A spin-8 Bose gas with collision energies 1, 1, 3, 8, 4, 0, 4, 9, 7: bounds for all particle numbers

N bosons of spin f = 8 share one spatial mode, so each has 17 states. With n_F the number of pairs of total spin F = 0, 2, 4, 6, 8, 10, 12, 14, 16,
H = n₀ + n₂ + 3 n₄ + 8 n₆ + 4 n₈ + 4 n₁₂ + 9 n₁₄ + 7 n₁₆.
Bound the ground-state energy E_N for every N, and the energy per pair e = lim 2E_N/N².

Bounds are rounded outwards (lower ones down, upper ones up), and the certificate's constant and x_F terms down. Gaps and percentages come from the printed numbers.

The energy per pair is linear in the fractions x_F of pairs with each F, and any condensate bounds it from above. In one Zeeman state the x_F are squared Clebsch–Gordan coefficients, and the energies are about 7 for |8⟩, 7.968 for |7⟩, 6.456 for |6⟩, 4.911 for |5⟩, 5.214 for |4⟩, 5.951 for |3⟩, 5.437 for |2⟩, 5.082 for |1⟩ and 5.004 for |0⟩. The lowest has x = (0, 0, 0, 0, 0, 286/1035, 364/2001, 91/465, 2800/8091). Among all superpositions of two Zeeman states, the following have the two lowest interior minima. The state √p |8⟩ + √(1 − p) |−1⟩ has at most 7 p² + 5.0822 (1 − p)² + 4.7162 p(1 − p), which is at most 4.075 at p = 0.37. The state √p |7⟩ + √(1 − p) |−5⟩ has at most (247/31) p² + 4.9114 (1 − p)² + 4.6924 p(1 − p), which is at most 4.108 at p = 0.313. Varying all 17 amplitudes gives e ≤ 3.940, with x ≈ (0.05882, 0.01257, 0.11773, 0.00001, 0.05027, 0.19491, 0.27462, 0.08872, 0.20235).

For k = 1, …, 16, the rank-k multipole's square, N + 2 Σ R_k(F) n_F with the 6j symbol R_k(F) = 17{8 8 F; 8 8 k}, isn't negative. So G_k = Σ R_k(F) x_F ≥ −1/(N − 1), which tends to 0. Minimizing over the x_F under such conditions bounds e from below. Start from e ≥ 0 at x₁₀ = 1, and each time impose the violated one that gains most. Only the closest runners-up are named, and bounds come from the unrounded minima.
1. G₅ = (−65208 x₀ − 28457 x₂ + 18326 x₄ + 24409 x₆ − 8844 x₈ − 21593 x₁₀ + 14586 x₁₂ + 5577 x₁₄ + 10816 x₁₆)/65208 is −0.331 there. Imposing G₅ ≥ 0 gives e ≥ 1.622, at x₄ ≈ 0.541 and x₁₀ ≈ 0.459. In its place, G₁ (which was −0.24) would give 1.469, G₉ (which was −0.30) would give 0.506 and G₂ (which was −0.42) would give 0.297.
2. G₆ = (136344 x₀ + 33787 x₂ − 57638 x₄ − 14231 x₆ + 48156 x₈ − 12701 x₁₀ − 29146 x₁₂ + 47489 x₁₄ + 10816 x₁₆)/136344 is −0.271 there. Imposing G₆ ≥ 0 gives e ≥ 3.111, at x₂ ≈ 0.151, x₄ ≈ 0.435 and x₈ ≈ 0.414. In its place, G₁ (which was −0.57) would give 2.572, G₈ (which was −0.12) would give 2.293 and G₁₄ (which was −0.12) would give 2.237.
3. G₁ = (−72 x₀ − 69 x₂ − 62 x₄ − 51 x₆ − 36 x₈ − 17 x₁₀ + 6 x₁₂ + 33 x₁₄ + 64 x₁₆)/72 is −0.726 there. Imposing G₁ ≥ 0 gives e ≥ 3.578, at x₈ ≈ 0.244, x₁₀ ≈ 0.228, x₁₂ ≈ 0.364 and x₁₆ ≈ 0.164. In its place, G₈ (which was −0.23) would give 3.249.
4. G₇ = (−511290 x₀ − 27807 x₂ + 214705 x₄ − 106035 x₆ − 79875 x₈ + 162565 x₁₀ − 159159 x₁₂ + 200265 x₁₄ + 16900 x₁₆)/511290 is −0.074 there. Imposing G₇ ≥ 0 gives e ≥ 3.686, at x₄ ≈ 0.0641, x₈ ≈ 0.2303, x₁₀ ≈ 0.2364, x₁₂ ≈ 0.2370 and x₁₆ ≈ 0.2322. In its place, G₂ (which was −0.19) would give 3.682.
5. G₈ = (56810 x₀ − 7475 x₂ − 15755 x₄ + 20065 x₆ − 12219 x₈ + 3133 x₁₀ − 455 x₁₂ + 16393 x₁₄ + 676 x₁₆)/56810 is −0.0534 there. Imposing G₈ ≥ 0 gives e ≥ 3.781, at x₄ ≈ 0.020, x₈ ≈ 0.174, x₁₀ ≈ 0.256, x₁₂ ≈ 0.345, x₁₄ ≈ 0.106 and x₁₆ ≈ 0.099. In its place, G₂ (which was −0.045) would give 3.713.
6. G₂ = (2280 x₀ + 1999 x₂ + 1390 x₄ + 565 x₆ − 300 x₈ − 965 x₁₀ − 1126 x₁₂ − 415 x₁₄ + 1600 x₁₆)/2280 is −0.239 there. Imposing G₂ ≥ 0 gives e ≥ 3.811, at x₀ ≈ 0.032, x₄ ≈ 0.094, x₈ ≈ 0.142, x₁₀ ≈ 0.217, x₁₂ ≈ 0.253, x₁₄ ≈ 0.043 and x₁₆ ≈ 0.219.
All 16 now hold. As Σ x_F = 1,
x₀ + x₂ + 3 x₄ + 8 x₆ + 4 x₈ + 4 x₁₂ + 9 x₁₄ + 7 x₁₆ ≥ 3.8107 + 10.56 G₅ + 7.747 G₆ + 0.7392 G₁ + 1.607 G₇ + 2.224 G₈ + 0.1229 G₂ + 0.8586 x₂ + 1.0859 x₆,
so for every N, 3.8107 N(N − 1) − 23.0001 N ≤ 2E_N ≤ 3.940 N(N − 1). This certificate is rounded. The unrounded one, which isn't printed, proves the stronger 3.811.

Unrounded, the best condensate has, for k ≤ 8, G₁ ≈ 0, G₂ ≈ 0.043, G₃ ≈ 0, G₄ ≈ 0.22, G₅ ≈ 0, G₆ ≈ 1.5×10⁻⁵, G₇ ≈ 0, G₈ ≈ 0.050. With its energy rounded up to 3.940, the excess of 0.1293 over 3.8107 comes from the certificate's terms (multiplier times value in the unrounded state), led by 2.224·0.0503 for G₈ (87%), 0.8586·0.0126 for x₂ (8%) and 0.1229·0.0427 for G₂ (4%). The other 1% is rounding and smaller terms.

Any q of the bosons have at least the q-particle ground energy, so that energy per pair also bounds e. It can be taken for the plain H, or after subtracting the best multiples of the G_k.
q | levels | e ≥, plain | e ≥, with G_k | gap | time
2 | 9 | 0.000 | 3.811 | 10% | 3 ms
3 | 41 | 1.185 | 3.811 | 10% | 0.3 s
4 | 177 | 2.005 | 3.811 | 10% | 2 s
Gaps are shares of 797/153 − 3.940, the gain over the mean pair energy. So 3.811 ≤ e ≤ 3.940, with the lower bound from the unrounded certificate. With the energy capped at that upper bound, the linear program proves that the optimal condensate has a spin per boson, √(72 G₁), of at most 3.55.

At finite N, the bounds on E_N are:
N | ≥ (same certificate) | ≥ (linear program at this N) | ≤ (diagonalization) | ≤ (condensate)
4 | −23.2 | 0.5 | 12.1 | 23.7
5 | −19.4 | 6.4 | 26.8 | 39.4
6 | −11.9 | 16.9 | 42.2 | 59.1
8 | 14.6 | 47.4 | 88.9 | 110.4